Exactly solvable pieces for the mixed-spin (3/2, 1) Heisenberg model on the stacked prismatic pentagonal lattice, J = (1, 1, 1/2, 1/3, 1)

Spins 3/2 (A sites) and 1 (B sites) sit on the infinite stacked prismatic pentagonal lattice (identical layers directly above each other). Its 3D cell has three sites (A, B1, B2), and B2(−1,0,0) is B2 shifted by (−1,0,0) cells. Each cell's eight bonds form five symmetry classes:
class 1, J₁ = 1: B1–B2, B1–B2(−1,0,0) (in a layer, making chains)
class 2, J₂ = 1: A–B1, A–B2(0,−1,0) (in a layer, making three-site paths)
class 3, J₃ = 1/2: A–A(1,0,0) (in a layer, making chains)
class 4, J₄ = 1/3: B1–B1(0,0,1), B2–B2(0,0,1) (between layers, making chains)
class 5, J₅ = 1: A–A(0,0,1) (between layers, making chains)
H = Σ J Sᵢ·Sⱼ counts each bond once, with ħ = 1. Bound the ground-state energy per site, e.

Decimal bounds are rounded outwards (lower ones down, upper ones up). Gaps and percentages come from the printed numbers.

Let cₖ be the mean of ⟨S·S⟩ over class k. The classes have 2/3, 2/3, 1/3, 2/3 and 1/3 bonds per site, so e = (2/3)c₁ + (2/3)c₂ + (1/6)c₃ + (2/9)c₄ + (1/3)c₅. An operator inequality on a small piece, averaged over its symmetry copies, constrains c₁, c₂, c₃, c₄ and c₅ in any state. Minimizing e under such constraints gives a lower bound. A piece's sites are numbered as listed, and a sum of spins shares its letter with its quantum number.

Single bonds allow −2 ≤ c₁, c₄ ≤ 1 for spins 1 and 1, −5/2 ≤ c₂ ≤ 3/2 for spins 1 and 3/2 and −15/4 ≤ c₃, c₅ ≤ 9/4 for spins 3/2 and 3/2, so e ≥ −383/72, with the optimum c = (−2, −5/2, −15/4, −2, −15/4).

Stars.
(a) On the three-arm star {B1, B2, B2(−1,0,0), A}, K = S₂+S₃+S₄ and T = S₁+K give S₁·K = (1/2)T(T+1) − (1/2)K(K+1) − 1, with minimum −9/2 at (K, T) = (7/2, 5/2) (next −7/2 at (5/2, 3/2), then −5/2 at (3/2, 1/2)). Its bonds 1–2, 1–3 (class 1) and 1–4 (class 2) give 2c₁ + c₂ ≥ −9/2, which the last optimum's −13/2 violates.
(b) On the four-arm star {A, B1, B2(0,−1,0), A(0,0,1), A(0,0,−1)}, K = S₂+S₃+S₄+S₅ and T = S₁+K give S₁·K = (1/2)T(T+1) − (1/2)K(K+1) − 15/8, with minimum −9 at (K, T) = (5, 7/2) (next −15/2 at (4, 5/2), then −6 at (3, 3/2)). Its bonds 1–2, 1–3 (class 2) and 1–4, 1–5 (class 5) give 2c₂ + 2c₅ ≥ −9, which the last optimum's −25/2 violates.
(c) On the four-arm star {B1, B2, B1(0,0,1), B2(−1,0,0), A}, K = S₂+S₃+S₄+S₅ and T = S₁+K give S₁·K = (1/2)T(T+1) − (1/2)K(K+1) − 1, with minimum −11/2 at (K, T) = (9/2, 7/2) (next −9/2 at (7/2, 5/2), then −7/2 at (5/2, 3/2)). Its bonds 1–2, 1–4 (class 1), 1–5 (class 2) and 1–3 (class 4) give 2c₁ + c₂ + c₄ ≥ −11/2, which the last optimum's −17/2 violates.
(d) On the six-arm star {A, B1, B2(0,−1,0), A(1,0,0), A(−1,0,0), A(0,0,1), A(0,0,−1)}, K = S₂+…+S₇ and T = S₁+K give S₁·K = (1/2)T(T+1) − (1/2)K(K+1) − 15/8, with minimum −27/2 at (K, T) = (8, 13/2) (next −12 at (7, 11/2), then −21/2 at (6, 9/2)). Its bonds 1–2, 1–3 (class 2), 1–4, 1–5 (class 3) and 1–6, 1–7 (class 5) give 2c₂ + 2c₃ + 2c₅ ≥ −27/2, which the last optimum's −20 violates.
By (a), (b), (c) and (d), e = (1/9)(2c₁ + c₂) + (1/12)(2c₂ + 2c₅) + (2/9)(2c₁ + c₂ + c₄) + (1/12)(2c₂ + 2c₃ + 2c₅) ≥ −1/2 − 3/4 − 11/9 − 9/8 = −259/72, now at c = (−3/2, −3/2, −9/4, −1, −3).

Complete multipartite pieces.
(e) On the square {B1, A(0,0,1), B1(0,0,1), A} (opposite corners first), K = S₁+S₂, L = S₃+S₄ and T = K+L give K·L = (1/2)T(T+1) − (1/2)L(L+1) − (1/2)K(K+1), with minimum −35/4 at (K, L, T) = (5/2, 5/2, 0) (next −31/4 at (5/2, 5/2, 1)). Its bonds 1–4, 2–3 (class 2), 1–3 (class 4) and 2–4 (class 5) give 2c₂ + c₄ + c₅ ≥ −35/4, which the last optimum's −7 satisfies.
They gain nothing, as c = (−3/2, −3/2, −9/4, −1, −3) still satisfies all 3 inequalities kept for these pieces. The others are 2c₃ + 2c₅ ≥ −12, from equal weights on the square {A, A(1,0,1), A(1,0,0), A(0,0,1)} (opposite corners first); and 2c₁ + 2c₄ ≥ −6, from equal weights on the square {B1, B2(0,0,1), B2, B1(0,0,1)} (opposite corners first).

Trial states give upper bounds.
Point the spins in a plane, with A at 0°, B1 at 180°, B2 at 60°, and turn them by 120°, 240° and 180° per cell along the three axes. Then c₁ = cos 120°, c₂ = (3/2)cos 180°, c₃ = (9/4)cos 120°, c₄ = cos 180° and c₅ = (9/4)cos 180°, so e ≤ −359/144 < −2.4930.
Put B1 and B2 down and A up, reversing with each step along the first or third axis. Then 1 of 2, 2 of 2, 1 of 1, 2 of 2 and 1 of 1 bonds are antiparallel, so c = (0, −3/2, −9/4, −1, −9/4) and e ≤ −169/72 < −2.3472.
On each antiparallel bond of class 1, 2, 4 or 5, with i up and j down, now apply exp(−2iθ SˣᵢSʸⱼ), and write s = sin θ, u = cos θ. These gates commute, and a partner of spin S shortens a site's mean spin by u^(2S). Summing 2S over a site's partners gives m = 10 (A) and 9 (B1, B2). With g = uᵐ⁻¹, a gated bond's ⟨S·S⟩ is multiplied by gᵢgⱼ + s(gᵢ + gⱼ), and any other's by u^(2S) for each partner that its ends don't share:
  c₁ = −(1/2)u¹⁶ + (1/2)u¹⁸ − su⁸
  c₂ = −(3/2)u¹⁷ − (3/2)su⁸ − (3/2)su⁹
  c₃ = −(9/4)u²⁰
  c₄ = −u¹⁶ − 2su⁸
  c₅ = −(9/4)u¹⁸ − (9/2)su⁹
At s = 0.11, c ≈ (−0.1103, −1.6659, −1.9921, −1.1167, −2.4851) and e ≤ −2.5926.

Each row keeps the pieces above it, except in the last column. Gaps run from the exact fractions above to the −2.5926 of the gated state, relative to its magnitude.
pieces added | inequalities kept for these pieces (the strongest for each left side) | e ≥ | gap | e ≥ from these and single bonds
single bonds | 10 | −5.3195 | 105% | −5.3195
stars | 29 | −3.5973 | 39% | −3.5973
complete multipartite pieces | 3 | −3.5973 | 39% | −4.6806
The last column also rests on:
  for complete multipartite pieces, e = (11/18)c₁ + (1/3)c₂ + (1/6)(2c₂ + c₄ + c₅) + (1/12)(2c₃ + 2c₅) + (1/36)(2c₁ + 2c₄) ≥ −11/9 − 5/6 − 35/24 − 1 − 1/6 = −337/72
Of the inequalities kept in all rows together, 25 aren't printed above, as no bound in the table needs them.

So −3.5973 ≤ e ≤ −2.5926. The gated state leaves slack 2.6135 in (a), 0.6980 in (b), 2.4968 in (c) and 1.2138 in (d). Multiplied by 1/9, 1/12, 2/9 and 1/12, that is 29%, 6%, 55% and 10% of the gap of 1.0047. With e ≤ −2.5926, single bonds and the lettered inequalities force c₁ ≤ 0.778; c₅ ≤ 1.764.

Varying J₅ alone also uses:
  2c₂ + c₃ ≥ −27/4, from equal weights on the three-arm star {A, B1, B2(0,−1,0), A(1,0,0)}
  2c₁ + c₄ ≥ −4, from equal weights on the three-arm star {B1, B2, B1(0,0,1), B2(−1,0,0)}
  2c₃ + 2c₅ ≥ −21/2, from equal weights on the four-arm star {A, A(1,0,0), A(−1,0,0), A(0,0,1), A(0,0,−1)}
The bound is then a broken line:
J₅ | optimal c | e ≥
0 to 1 | (−9/8, −9/4, −9/4, −1, −9/4) | −205/72 − (3/4)J₅
1 to 2 | (−3/2, −3/2, −9/4, −1, −3) | −187/72 − J₅